The lowest D° level of four bosons on a centre of charge 4, by projecting the repulsion

Four identical spinless bosons of unit mass and charge −1 move around a fixed charge Z = 4. In the continuum and in atomic units, H = Σᵢ(pᵢ²/2 − 4/rᵢ) + Σᵢ<ⱼ 1/rᵢⱼ. The sector D° has L = 2 and odd parity, with multiplets at E₁ ≤ E₂ ≤ …. Enclose E₁.

Bounds and ranges are rounded outwards (lower ends down, upper ends up), with the blocks' levels rounded down. The shares kept and each step's gap come from the printed numbers.

Without repulsion the orbitals lie at −8/n², and D° begins with 1s²2p3d at −18.889; 1s²2p4d at −18.5. So E₁ ≥ −18.889. As Z → ∞ the lowest level becomes 1s²2p3d. The hydrogenic Slater integrals of 1s²2p3d, in units of Z, are F⁰ = 5/8 for 1s²; F⁰ = 59/243, G¹ = 112/2187 for 1s2p; F⁰ = 1819/16384, G² = 81/65536 for 1s3d; F⁰ = 207677/1953125, F² = 14502/390625, G¹ = 0.03737, G³ = 0.02180 for 2p3d.

For a projector P on pair functions, Cauchy–Schwarz gives 1/r₁₂ ≥ P(P r₁₂ P)⁻¹P (Bazley). With a single function this replaces ⟨1/r₁₂⟩ by 1/⟨r₁₂⟩. At Z = 4 the six pairs of 1s²2p3d D° are:
pair | number | ⟨1/r₁₂⟩ | ⟨r₁₂⟩ | share kept
1s² S | 1 | F⁰ = 2.500 | 0.5469 | 73%
1s2p P° | 2 | F⁰ + G¹/3 = 1.039 | 1.277 | 75%
1s3d D | 2 | F⁰ + G²/5 = 0.4451 | 2.653 | 85%
2p3d D° | 1 | F⁰ − F²/5 − G¹/5 + 3G³/35 = 0.3732 | 3.038 | 88%
Summed over pairs, that keeps 4.48 of a repulsion of 5.84.

Let P cover all pairs from 1s, 2p, 3d, so that a boson outside this set feels no repulsion. Lower all omitted orbitals of each l to the first of them, written for instance ≥3p (Fox). This comparison Hamiltonian splits into blocks. The inner block, with all four in the set, has six states, starting at −14.400. The others have infinitely degenerate levels. Here are the lowest few, one for each symmetry of the core, which is named by its largest component:
1s² S + ≥3p, ≥4d: −14.165 − 8/9 − 8/16 ≥ −15.554
1s²3d D + ≥3p: −14.299 − 8/9 ≥ −15.188
1s²2p P° + ≥4d: −14.596 − 8/16 ≥ −15.096
The first undercuts −14.400, so E₁ ≥ −15.554.

Next we add hydrogenic shells or compact orbitals r^(l+j) exp(−8r), j = 0, 1, …, whose one-boson levels are also replaced by lower bounds. Compact (1,1) means one s and one p in all. At each step E₁ lies above the lesser of the two block columns, and below full CI in the same orbitals, all verified in interval arithmetic. Gaps are relative to 4.682, the best CI energy's rise above −18.889, and times leave out the integrals and the other moves.
step | added | states | inner block's lowest level | lowest other block | CI | gap | seconds | other moves tried, and their gaps
1 | 1s, 2p, 3d | 6 | −14.400 | S + ≥3p, ≥4d at −15.554 | −13.049 | 54% | 0.2 | –
2 | 3p–4p, 4d–5d, 4f | 622 | −14.745 | P° + ≥6d at −14.907 | −14.045 | 18% | 0.4 | compact (1,1): 45%
3 | compact (1,1) | 1093 | −14.438 | P° + ≥6d at −14.600 | −14.109 | 10% | 0.4 | 6d–7d: 16%
4 | compact (2,2,1) | 2804 | −14.312 | P° + ≥6d at −14.474 | −14.173 | 6.4% | 0.9 | 6d–7d: 8.3%
5 | 6d–7d, 5f | 8372 | −14.314 | P° + ≥8d at −14.376 | −14.178 | 4.2% | 2.1 | –
6 | compact (3,3,2,1) | 19800 | −14.271 | P° + ≥8d at −14.332 | −14.200 | 2.8% | 3.9 | 8d–9d: 3.3%
7 | 8d–9d | 32163 | −14.271 | P° + ≥10d at −14.287 | −14.200 | 1.9% | 8.9 | compact (5,4,3,2): 2.3%
8 | compact (5,4,3,2) | 63646 | −14.252 | P° + ≥10d at −14.268 | −14.207 | 1.3% | 14 | 10d: 1.6%
Step 2 moves the limiting block's ≥3p to ≥5p and ≥4d to ≥6d, worth 8(1/9 − 1/25 + 1/16 − 1/36) = 0.847, and the bound, now set by P° + ≥6d, gains 0.647. Step 5 moves the limiting block's ≥6d to ≥8d, worth 8(1/36 − 1/64) = 0.0972, and the bound, now set by P° + ≥8d, gains 0.098. The block P° + ≥10d still limits the last step. Further shells weren't added, within the limits set on the ladder. Thus −14.268 ≤ E₁ ≤ −14.207, from step 8.

These diagnostics are uncertified, and use unrounded values. The last CI state's repulsion of 3.54 comes mainly from the pair symmetries below. The fourth column is the share that the projection misses in each step's own CI state. The last is how far the lowest inner level, whichever state that then is, falls if this symmetry's repulsion is dropped.
symmetry | pairs | repulsion | missed at steps 1–8 | fall
S | 1.00 | 2.19 | 27%, 26%, 6.3%, 2.8%, 2.8%, 1.9%, 1.9%, 1.5% | 2.31
P° | 1.99 | 0.937 | 24%, 2.7%, 2.0%, 1.3%, 1.3%, 0.83%, 0.83%, 0.56% | 1.50
D | 2.00 | 0.282 | 15%, 0.36%, 0.30%, 0.26%, 0.082%, 0.061%, 0.060%, 0.048% | 0.567
D° | 1.00 | 0.125 | 12%, 0.67%, 0.66%, 0.64%, 0.21%, 0.20%, 0.20%, 0.19% | 0.159
F° | 0.01 | 9.16×10⁻⁴ | 24%, 11%, 10%, 9.2%, 0.81%, 0.89%, 0.89%, 0.88% | 0.0236
In all 0.039 is missed, 86% of it in S pairs, against a last gap of 0.061 that includes a drop of 0.016 to the block P° + ≥10d. Traces aside, the CI state (in brackets, the inner block's) has 1.998 (1.998) s, 1.000 (1.000) p, 1.000 (1.000) d and 0.002 (0.002) f bosons, and in unscreened orbitals it includes 24% (22%) 1s²3p4d, 23% (24%) 1s²2p4d, 17% (18%) 1s²2p5d and 16% (15%) 1s²3p5d.

A core with L = 0 and even parity can't couple with a free boson to D°. The D° continuum starts at the lowest P° level of three bosons, which a separate calculation puts in [−14.147, −14.146]. So E₁ is bound by 0.060 to 0.122. With the inner block's next level in place of its lowest, the best step gives only E₂ ≥ −14.268, which proves no gap above E₁.

Beyond first order, Δ = E₁ + (85/72)Z² − 1.46058Z lies in [−1.222, −1.160]. Projection and CI at other charges give:
Z = 6 (1s, 2p–3p, 3d–5d + 25 compact): E₁ in [−34.976, −34.905], Δ in [−1.240, −1.168]
Z = 10 (1s, 2p–3p, 3d–5d + 25 compact): E₁ in [−104.779, −104.608], Δ in [−1.330, −1.158]